Order of two Bloch levels at k = (1/2, 1/2, 0) in a body-centred tetragonal lattice with space group I4₁

A particle in the infinite continuum has H = −∇² + V, with

V = 0.8 C₁ − 0.3 C₂
C₁ = cos x sin z + cos y cos z
C₂ = cos(2x − y) sin z − cos(x + 2y) cos z

The coordinates are the phases bᵢ·r of the conventional cell's reciprocal basis, so ∇² = ∂x² + ∂y² + 0.75∂z², with energies in units of ħ²b₁²/2m. Reciprocal vectors G = (h, j, l) have integer entries with h + j + l even, and |G|² = h² + j² + 0.75l².

At Bloch vector k = (1/2, 1/2, 0), sector A is even under (x, y, z) → (−x, −y, z). Sector B is odd under (−x, −y, z). Bound their lowest levels, E_A and E_B, and Δ = E_B − E_A.

Bounds are rounded outwards (lower ones down, upper ones up). Percentages and bounds on Δ come from the printed numbers.

Term by term V ≥ −(0.8×2 + 0.3×2) = −2.2, and subdividing the cell proves V ≥ v = −1.25.

Sector A has symmetrized waves of kinetic energy 0.5, 1.25, 1.25, …, of which 18 are needed.

function | kinetic energy t | mean square
f₁ = cos(x/2 + y/2) | 0.5 | 1/2
f₂ = cos(x/2 − y/2) cos z | 1.25 | 1/4
f₃ = cos(x/2 − y/2) sin z | 1.25 | 1/4
f₄ = cos(x/2 − 3y/2) | 2.5 | 1/2
f₅ = cos(3x/2 + y/2) sin z | 3.25 | 1/4
f₆ = cos(x/2 + 3y/2) cos z | 3.25 | 1/4
f₇ = cos(x/2 + y/2) cos 2z | 3.5 | 1/4
f₈ = cos(x/2 + y/2) sin 2z | 3.5 | 1/4
f₉ = cos(3x/2 + 3y/2) | 4.5 | 1/2
f₁₀ = cos(3x/2 − 3y/2) sin z | 5.25 | 1/4
f₁₁ = cos(3x/2 − y/2) sin 2z | 5.5 | 1/4
f₁₂ = cos(x/2 − 3y/2) cos 2z | 5.5 | 1/4
f₁₃ = cos(x/2 + 5y/2) | 6.5 | 1/2
f₁₄ = cos(5x/2 − y/2) sin z | 7.25 | 1/4
f₁₅ = cos(3x/2 + 3y/2) cos 2z | 7.5 | 1/4
f₁₆ = cos(3x/2 + 5y/2) cos z | 9.25 | 1/4
f₁₇ = cos(x/2 + 5y/2) cos 2z | 9.5 | 1/4
f₁₈ = cos(5x/2 − 3y/2) sin 2z | 11.5 | 1/4

C₁f₁ = (1/2) f₂ + (1/2) f₃ + (1/2) f₅ + (1/2) f₆
C₂f₁ = −(1/2) f₆ + (1/2) f₁₀ + (1/2) f₁₄ − (1/2) f₁₆
Vf₁ = 0.4 f₂ + 0.4 f₃ + 0.4 f₅ + 0.55 f₆ − 0.15 f₁₀ − 0.15 f₁₄ + 0.15 f₁₆
C₁f₂ = (1/4) f₁ + (1/4) f₄ + (1/4) f₇ + (1/4) f₈ + (1/4) f₁₁ + (1/4) f₁₂
C₂f₂ = −(1/4) f₉ + (1/4) f₁₁ − (1/4) f₁₃ − (1/4) f₁₅ − (1/4) f₁₇ + (1/4) f₁₈
Vf₂ = 0.2 f₁ + 0.2 f₄ + 0.2 f₇ + 0.2 f₈ + 0.075 f₉ + 0.125 f₁₁ + 0.2 f₁₂ + 0.075 f₁₃ + 0.075 f₁₅ + 0.075 f₁₇ − 0.075 f₁₈

So f₁ has energy θ = 0.5, and squared couplings (after normalization) w₂ = 0.4²/2 = 0.08, w₃ = 0.4²/2 = 0.08, w₅ = 0.4²/2 = 0.08, w₆ = 0.55²/2 = 0.15125, w₁₀ = 0.15²/2 = 0.01125, w₁₄ = 0.15²/2 = 0.01125 and w₁₆ = 0.15²/2 = 0.01125. Orthogonal to f₁ and f₂, H ≥ t + v ≥ 1.25 − 1.25 = 0. So E = −0.164 is a lower bound if the Schur complement of H − E on f₁ and f₂ is nonnegative. Each other function lowers that by at most the product of its couplings over t + v − E, which leaves 1/2 × [[a, b], [b, c]], with
a = 0.664 − 0.08/0.164 − 0.23125/2.164 − 0.01125/4.164 − 0.01125/6.164 − 0.01125/8.164 ≥ 0.0634
c = 0.707 − 0.04/1.414 − 0.04/2.414 − 0.005625/3.414 − 0.0278125/4.414 − 0.005625/5.414 − 0.0028125/6.414 − 0.0028125/8.414 − 0.0028125/10.414 ≥ 0.6521
b = 0.2
As a > 0 and ac ≥ b², E_A ≥ −0.164. From above, f₁ + u f₂ has energy (0.5 + 0.4 u + 0.625 u²)/(1 + 0.5 u²), and u = −0.47 gives E_A ≤ 0.406.

Sector B starts at t = 0.5, 1.25, 1.25, …, of which 17 are needed.

function | t | mean square
g₁ = sin(x/2 + y/2) | 0.5 | 1/2
g₂ = sin(x/2 − y/2) sin z | 1.25 | 1/4
g₃ = sin(x/2 − y/2) cos z | 1.25 | 1/4
g₄ = sin(3x/2 − y/2) | 2.5 | 1/2
g₅ = sin(3x/2 + y/2) sin z | 3.25 | 1/4
g₆ = sin(x/2 + 3y/2) cos z | 3.25 | 1/4
g₇ = sin(x/2 + y/2) sin 2z | 3.5 | 1/4
g₈ = sin(x/2 + y/2) cos 2z | 3.5 | 1/4
g₉ = sin(3x/2 − 3y/2) sin z | 5.25 | 1/4
g₁₀ = sin(3x/2 − y/2) cos 2z | 5.5 | 1/4
g₁₁ = sin(x/2 − 3y/2) sin 2z | 5.5 | 1/4
g₁₂ = sin(5x/2 − y/2) sin z | 7.25 | 1/4
g₁₃ = sin(3x/2 + 3y/2) sin 2z | 7.5 | 1/4
g₁₄ = sin(5x/2 − 3y/2) | 8.5 | 1/2
g₁₅ = sin(3x/2 + 5y/2) cos z | 9.25 | 1/4
g₁₆ = sin(x/2 + 5y/2) sin 2z | 9.5 | 1/4
g₁₇ = sin(5x/2 − 3y/2) cos 2z | 11.5 | 1/4

C₁g₁ = −(1/2) g₂ + (1/2) g₃ + (1/2) g₅ + (1/2) g₆
C₂g₁ = (1/2) g₆ − (1/2) g₉ + (1/2) g₁₂ − (1/2) g₁₅
Vg₁ = −0.4 g₂ + 0.4 g₃ + 0.4 g₅ + 0.25 g₆ + 0.15 g₉ − 0.15 g₁₂ + 0.15 g₁₅
C₁g₂ = −(1/4) g₁ + (1/4) g₄ + (1/4) g₇ + (1/4) g₈ − (1/4) g₁₀ + (1/4) g₁₁
C₂g₂ = −(1/4) g₄ + (1/4) g₁₀ − (1/4) g₁₃ + (1/4) g₁₄ + (1/4) g₁₆ − (1/4) g₁₇
Vg₂ = −0.2 g₁ + 0.275 g₄ + 0.2 g₇ + 0.2 g₈ − 0.275 g₁₀ + 0.2 g₁₁ + 0.075 g₁₃ − 0.075 g₁₄ − 0.075 g₁₆ + 0.075 g₁₇

Here θ = 0.5, and w₂ = 0.4²/2 = 0.08, w₃ = 0.4²/2 = 0.08, w₅ = 0.4²/2 = 0.08, w₆ = 0.25²/2 = 0.03125, w₉ = 0.15²/2 = 0.01125, w₁₂ = 0.15²/2 = 0.01125 and w₁₅ = 0.15²/2 = 0.01125. Keeping g₁ and g₂, with E = −0.152 below 1.25 − 1.25:
a = 0.652 − 0.08/0.152 − 0.11125/2.152 − 0.01125/4.152 − 0.01125/6.152 − 0.01125/8.152 ≥ 0.068
c = 0.701 − 0.075625/1.402 − 0.04/2.402 − 0.0578125/4.402 − 0.0028125/6.402 − 0.005625/7.402 − 0.0028125/8.402 − 0.0028125/10.402 ≥ 0.6154
b = −0.2
As a > 0 and ac ≥ b², E_B ≥ −0.152. From above, g₁ + u g₂ has energy (0.5 − 0.4 u + 0.625 u²)/(1 + 0.5 u²), and u = 0.47 gives E_B ≤ 0.406.

So far −0.558 ≤ Δ ≤ 0.57, which leaves the order open. Now let P project on a sector's n functions of least kinetic energy, listed above or not. Ritz's upper bound ignores the rest. Schur's lower bound keeps the couplings to them, but lowers V to −1.25 among them. Aronszajn's lowers W = V + 1.25 ≥ 0 to WP(PWP)⁻¹PW, and also bounds the second level, which Temple's inequality needs.

sector | n | Ritz (upper) | Schur | Aronszajn | Temple | (upper − best lower)/splitting | time
A | 1 | 0.50 | −0.25 | −0.14 | no bound | 2474% | 4 ms
A | 3 | 0.33 | 0.19 | 0.21 | −0.07 | 464% | 4 ms
A | 9 | 0.258 | 0.240 | 0.242 | 0.181 | 62% | 4 ms
A | 20 | 0.2489 | 0.2447 | 0.2448 | 0.2177 | 16% | 6 ms
A | 44 | 0.24549 | 0.24528 | 0.24528 | 0.24307 | 0.81% | 15 ms
A | 107 | 0.24530528 | 0.24530451 | 0.24530452 | 0.24528709 | 0.0029% | 38 ms
A | 240 | 0.24530457 | 0.24530455 | 0.24530455 | 0.24530449 | 7.7×10⁻⁵% | 0.2 s
B | 1 | 0.50 | −0.24 | −0.14 | no bound | 2474% | 5 ms
B | 3 | 0.327 | 0.236 | 0.246 | 0.026 | 313% | 5 ms
B | 9 | 0.286 | 0.265 | 0.267 | 0.192 | 73% | 6 ms
B | 20 | 0.2748 | 0.2705 | 0.2706 | 0.2409 | 16% | 7 ms
B | 44 | 0.27137 | 0.27115 | 0.27116 | 0.26870 | 0.81% | 13 ms
B | 107 | 0.27117928 | 0.27117829 | 0.27117830 | 0.27115401 | 0.0038% | 36 ms
B | 240 | 0.27117835 | 0.27117834 | 0.27117833 | 0.27117829 | 3.9×10⁻⁵% | 0.1 s

Hence 0.02587377 ≤ Δ ≤ 0.02587380, and A is lower. Among all the levels at this k (uncertified), E_A is band 1 and E_B is band 2.

First-order perturbation theory gives Δ = 0, missing the splitting. Second order gives 0.5 − 0.16/0.75 − 0.23125/2.75 − 0.01125/4.75 − 0.01125/6.75 − 0.01125/8.75 ≈ 0.1973 for A, which is provably too low, by about 186% of |Δ|. For B it gives 0.5 − 0.16/0.75 − 0.11125/2.75 − 0.01125/4.75 − 0.01125/6.75 − 0.01125/8.75 ≈ 0.2409, which is provably too low, by about 117% of |Δ|.

Against E_B ≈ 0.27118, at n = 9 the Ritz value, 0.28600, is 0.01482 too high and the Schur bound, 0.26593, is 0.00525 too low. The omitted part of the state has mean kinetic energy 5.0 and mean potential −0.2 (uncertified), where the bound assumes −1.25. Giving every omitted function the least of their kinetic energies, 3.5, makes the Schur bound 0.24796, which multiplies its error by 4.4. Using the floor −2.2 instead makes the Schur bound 0.25513, which multiplies its error by 3.1.